Contact forces on a line: energy bounds for AABBC with masses 2 : 2 : 1

Particles on a continuous line, at zero total momentum, have H = Σpᵢ²/2mᵢ − Σgᵢⱼ δ(xᵢ − xⱼ), with ħ = 1, masses m_A = 2, m_B = 2 and m_C = 1, and couplings g_AA = 3, g_AB = 2, g_AC = 4, g_BB = 2 and g_BC = −1. Like particles are bosons. Bound the bottom E of the spectrum of AABBC, and test its stability.

Bounds given as decimals are rounded outwards (lower ones down, upper ones up), and decimal values of ε down. Percentages come from the printed numbers.

Pairs. If the kinetic energy is shared out as Σaᵢⱼpᵢⱼ², with pᵢⱼ conjugate to xᵢ − xⱼ, each attractive pair contributes at least −g²/4a. With μ the reduced mass, the naive a = 1/(8μ) drops the pairs' overall motion, and Hall and Post's a = (mᵢ + mⱼ)/(2μΣm) does not. Their optimized version also mixes spectators' momenta into each pᵢⱼ (particles are numbered alphabetically). Percentages are gaps to the best upper bound, relative to its size.
The attractive pairs AA, AB, AC and BB get a = (1/8, 1/8, 3/16, 1/8) and E ≥ −18 + 4 × (−8) + 2 × (−64/3) − 8 = −302/3 (176%), or a = (2/9, 2/9, 1/4, 2/9) and E ≥ −81/8 + 4 × (−9/2) + 2 × (−16) − 9/2 = −517/8 (77%). With p₁₂ = (p₁ − p₂)/2, p₁₃ = (p₁ − p₃)/2 + (1/8)p₂ + (7/104)p₄ + (21/104)p₅, p₁₅ = (p₁ − p₅)/2 + (3/19)p₂ + (13/57)(p₃ + p₄) and p₃₄ = (p₃ − p₄)/2, the shares can be a = (0.27427, 0.21528, 0.44696, 0.22274), rounded down, and E ≥ −49.18 (35%).

Orderings. Cut space into the orderings of the particles, and split each contact's g into shares y and y′ for the two orderings that meet there. In one ordering, give the particles numbers u that step up by y from left to right. Completing the squares |∂ᵢΨ + 2mᵢuᵢΨ|², with Σmu shifted to 0, absorbs those shares and leaves the energy ε = −2[Σmu² − (Σmu)²/Σm], so E ≥ min ε. One choice is y = g/2. Another is Barta's, 2mᵢuᵢ = −∂ᵢ ln ψ for ψ = exp(−Σκᵢⱼ|xᵢ − xⱼ|) with κ = μg, and then ε is ψ's local energy. Mirror images are counted together.
Here κ = 3 (AA), 2 (AB), 8/3 (AC), 2 (BB) and −2/3 (BC).
ordering | ε for y = g/2 | 2mu from ψ | its ε
AABBC | −29 | −29/3, −11/3, 8/3, 20/3, 4 | −857/18
AABCB | −121/9 | −29/3, −11/3, 8/3, 16/3, 16/3 | −299/6
AACBB | −361/9 | −29/3, −11/3, 20/3, 4/3, 16/3 | −113/2
ABABC | −196/9 | −29/3, −4/3, 1/3, 20/3, 4 | −773/18
ABACB | −331/9 | −29/3, −4/3, 1/3, 16/3, 16/3 | −271/6
ABBAC | −376/9 | −29/3, −4/3, 8/3, 13/3, 4 | −689/18
ABBCA | −241/9 | −29/3, −4/3, 8/3, −4/3, 29/3 | −299/6
ABCAB | −286/9 | −29/3, −4/3, 0, 17/3, 16/3 | −701/18
ABCBA | −4 | −29/3, −4/3, 0, 4/3, 29/3 | −857/18
ACABB | −796/9 | −29/3, 4/3, 5/3, 4/3, 16/3 | −65/2
ACBAB | −241/9 | −29/3, 4/3, −8/3, 17/3, 16/3 | −247/6
BAABC | −286/9 | −16/3, −17/3, 1/3, 20/3, 4 | −617/18
BAACB | −49 | −16/3, −17/3, 1/3, 16/3, 16/3 | −73/2
BABAC | −376/9 | −16/3, −17/3, 8/3, 13/3, 4 | −533/18
BACAB | −104 | −16/3, −17/3, 0, 17/3, 16/3 | −545/18
BBAAC | −481/9 | −16/3, −4/3, −5/3, 13/3, 4 | −377/18
Halving is limited by BACAB, where u = (0, 1, 3, 5, 6) and E ≥ −2[133 − 27²/9] = −104 (186%). Barta's choice is limited by AACBB, and gives E ≥ −113/2 (55%).

Best shares. Maximizing min ε, with y + y′ ≥ g at each contact, is a convex problem, whose solution is rounded here. The last column compares its multipliers with the orderings' probabilities in the best one-term trial state, each rounded so that they add up to 1.
ordering | y | ε | probability
AABBC | 1.5, 1.23, 1, 0.07 | −36.93 | 0.061 / 0.051
AABCB | 1.5, 1.44, 1.38, −1.07 | −36.91 | 0.046 / 0.042
AACBB | 1.5, 3.11, −2.38, 1 | −36.83 | 0.073 / 0.060
ABABC | 1.6, 0.77, 1.36, 0.29 | −36.88 | 0.065 / 0.056
ABACB | 1.78, 0.56, 2.28, −1.29 | −36.95 | 0.052 / 0.046
ABBAC | 1.59, 1, 0.64, 1.33 | −36.81 | 0.071 / 0.067
ABBCA | 1.71, 1, −1.26, 2.67 | −36.88 | 0.042 / 0.035
ABCAB | 1.9, −0.03, 1.72, 0.13 | −36.86 | 0.045 / 0.046
ABCBA | 1.87, 0.26, 0.26, 1.87 | −36.84 | 0.015 / 0.015
ACABB | 2.09, 0.89, 0.06, 1 | −36.90 | 0.072 / 0.079
ACBAB | 2.46, −0.97, 1.94, 0.29 | −36.81 | 0.056 / 0.055
BAABC | 0.4, 1.5, 1.36, 0.54 | −37.01 | 0.085 / 0.087
BAACB | 0.22, 1.5, 2.53, −1.54 | −36.73 | 0.075 / 0.072
BABAC | 0.41, 1.71, 0.64, 1.54 | −36.90 | 0.093 / 0.104
BACAB | 0.1, 1.47, 1.47, 0.1 | −37.01 | 0.032 / 0.036
BBAAC | 1, 0.29, 1.5, 1.91 | −36.91 | 0.117 / 0.149
So E ≥ −37.01, and with six decimals in y, E ≥ −36.88 (1.3%, 0.1 s).

Upper bounds. The state exp(−Σ c × gap between neighbours) is continuous if each rate c depends only on the two groups that the gap separates, and an ordering then has weight Π1/c, as does its mirror image.
Barta's ψ has c = 29/3 (A|ABBC), 16/3 (B|AABC), 4 (C|AABB), 40/3 (AA|BBC), 11 (AB|ABC), 25/3 (AC|ABB), 20/3 (BB|AAC) and 32/3 (BC|AAB), and the weighted mean of its ε gives E ≤ −35.36. Rates (9.1, 5.8, 4.8, 12, 11, 9.2, 7.7, 11) give −36.11, and a sum of six such terms gives −36.41 (11 s).

Result. The same method bounds the fragments, whose energies are the break-up thresholds. For the whole cluster, −36.88 ≤ E ≤ −36.41. The thresholds obey E(AABC) ≥ −25.88, E(AABB) ≥ −23.72, E(AAC) + E(BB) ≥ −22.41 and E(ABB) + E(AC) ≥ −13.34, and the rest are no lower than the last, so AABBC is stable by at least 10.